The second electron miniband of an InGaAs-based superlattice with six layers in 29 nm

At zero in-plane momentum, an electron's envelope u(z) has H = −(d/dz) p (d/dz) + V, with p = (38.1/m) meV nm² for a relative mass m. These model layers repeat without end:

layer | material | d (nm) | V (meV) | m
1 | In0.52Al0.48As | 2 | 520 | 0.075
2 | In0.53Ga0.47As | 8 | 0 | 0.043
3 | In0.52Al0.48As | 1.5 | 520 | 0.075
4 | In0.53Ga0.47As | 10 | 0 | 0.043
5 | In0.52Al0.48As | 1.5 | 520 | 0.075
6 | In0.53Ga0.47As | 6 | 0 | 0.043

Enclose miniband 2 for all Bloch vectors, in meV.

All bounds are rounded outwards (lower ones down, upper ones up). Widths, gaps and percentages come from the printed bounds.

A free (Neumann) cut lets u jump, so it can only lower the levels. A hard (Dirichlet) one forces u = 0, and can only raise them. Neither leaves any dependence on the Bloch vector. Cutting all six interfaces leaves boxes with levels V + p(jπ/d)², from j = 0 if free and j = 1 if hard. Here p ≈ 508, 886, 508, 886, 508, 886 and pπ²/d² ≈ 1253, 137, 2228, 87.4, 2228, 243. Rounded outwards, the free levels start 0, 0, 0 and the hard ones 88, 137, 243.

Cutting through the middles of layers 1, 3 and 5 leaves three wells.

between layers | lowest free levels ≥ | lowest hard levels ≤
1 and 3 | 53.7, 228.0 | 81.1, 330.1
3 and 5 | 37.9, 161.2 | 58.9, 237.8
5 and 1 | 76.4 | 124.9

Sorted, these put miniband 2 in [53.7, 81.1] and miniband 3 above 76.4, which doesn't separate them.

Each level is certified by a count. A layer's solution with end values u and w gives ⟨H − E⟩ = a(u² + w²) − 2buw, where q = √(|E − V|/p), a = pq cot qd and b = pq/sin qd (hyperbolic if E < V). Adding these forms gives an exact Schur complement, a cyclic matrix in which neighbouring interfaces couple by −b (the last by +b if u is antiperiodic). So the levels below E number Σ ⌊qd/π⌋, over layers with E > V, plus that matrix's negative pivots (Wittrick–Williams).

By Floquet theory the bottom of miniband 2 is the second antiperiodic level. At E = 65.4, with p and q unrounded in the later columns:

layer | E − V | q | qd | a | b
1 | −454.6 | 0.9460 | 1.892 | 502.92 | 148.28
2 | 65.4 | 0.2717 | 2.173 | −165.63 | 292.20
3 | −454.6 | 0.9460 | 1.419 | 540.33 | 247.02
4 | 65.4 | 0.2717 | 2.717 | −532.21 | 584.12
5 | −454.6 | 0.9460 | 1.419 | 540.33 | 247.02
6 | 65.4 | 0.2717 | 1.630 | −14.29 | 241.15

From the interface before layer 1, the diagonal is 488.63, 337.29, 374.70, 8.12, 8.12, 526.04 and the corner entry 241.15. These rounded entries have pivots 489, 292, 82.6, −731, 475, 14.7, of the same signs as the exact ones, so the count is 0 + 1 = 1 and the bottom is above 65.4.

The top of miniband 2 is the second periodic level. At E = 67.9:

layer | E − V | q | qd | a | b
1 | −452.1 | 0.9434 | 1.887 | 501.77 | 148.68
2 | 67.9 | 0.2768 | 2.215 | −184.08 | 306.67
3 | −452.1 | 0.9434 | 1.415 | 539.34 | 247.42
4 | 67.9 | 0.2768 | 2.768 | −626.19 | 672.51
5 | −452.1 | 0.9434 | 1.415 | 539.34 | 247.42
6 | 67.9 | 0.2768 | 1.661 | −22.17 | 246.28

From the interface before layer 1, the diagonal is 479.60, 317.69, 355.26, −86.85, −86.85, 517.17 and the corner entry −246.28. These rounded entries have pivots 480, 272, 9.0, −6897, −21.3, 371, of the same signs as the exact ones, so the count is 0 + 2 = 2 and the top is below 67.9.

Bisecting on the same count gives the levels for each choice of cut:

cut at | bottom ≥ | top ≤ | excess over the last row's width | time
every interface | 0 | 137 | 5780% | –
every barrier | 53.7 | 81.1 | 1076% | 0.3 s
middle of layer 1 only | 62.94 | 72.71 | 319% | 92 ms on average
middle of layer 2 only | 64.1 | 97.0 | 1312% | –
middle of layer 3 only | 57.3 | 73.0 | 574% | –
middle of layer 4 only | 45.6 | 95.7 | 2050% | –
middle of layer 5 only | 65.46 | 68.33 | 23% | –
middle of layer 6 only | 65.25 | 68.04 | 20% | –
no cut | 65.49 | 67.82 | – | 76 ms

The free cut in layer 3 loses about 8.2 at the bottom. Adding γu² just after it and subtracting γu² just before it changes nothing in the uncut crystal, but makes the bound 63.34 at γ = −270, 65.48 at γ = −540 and 56.66 at γ = −1100 meV nm. These γ are chosen from the uncut crystal's edge state, as about half, once and twice its p(du/dz)/u ≈ −538 there.

With no cut, the bottom is also at most 65.50 and the top at least 67.81, so the width lies in [2.31, 2.33]. Miniband 1 ends in [45.15, 45.16], so the gap below lies in [20.33, 20.35]. Miniband 3 starts in [97.70, 97.71], so the gap above lies in [29.88, 29.90].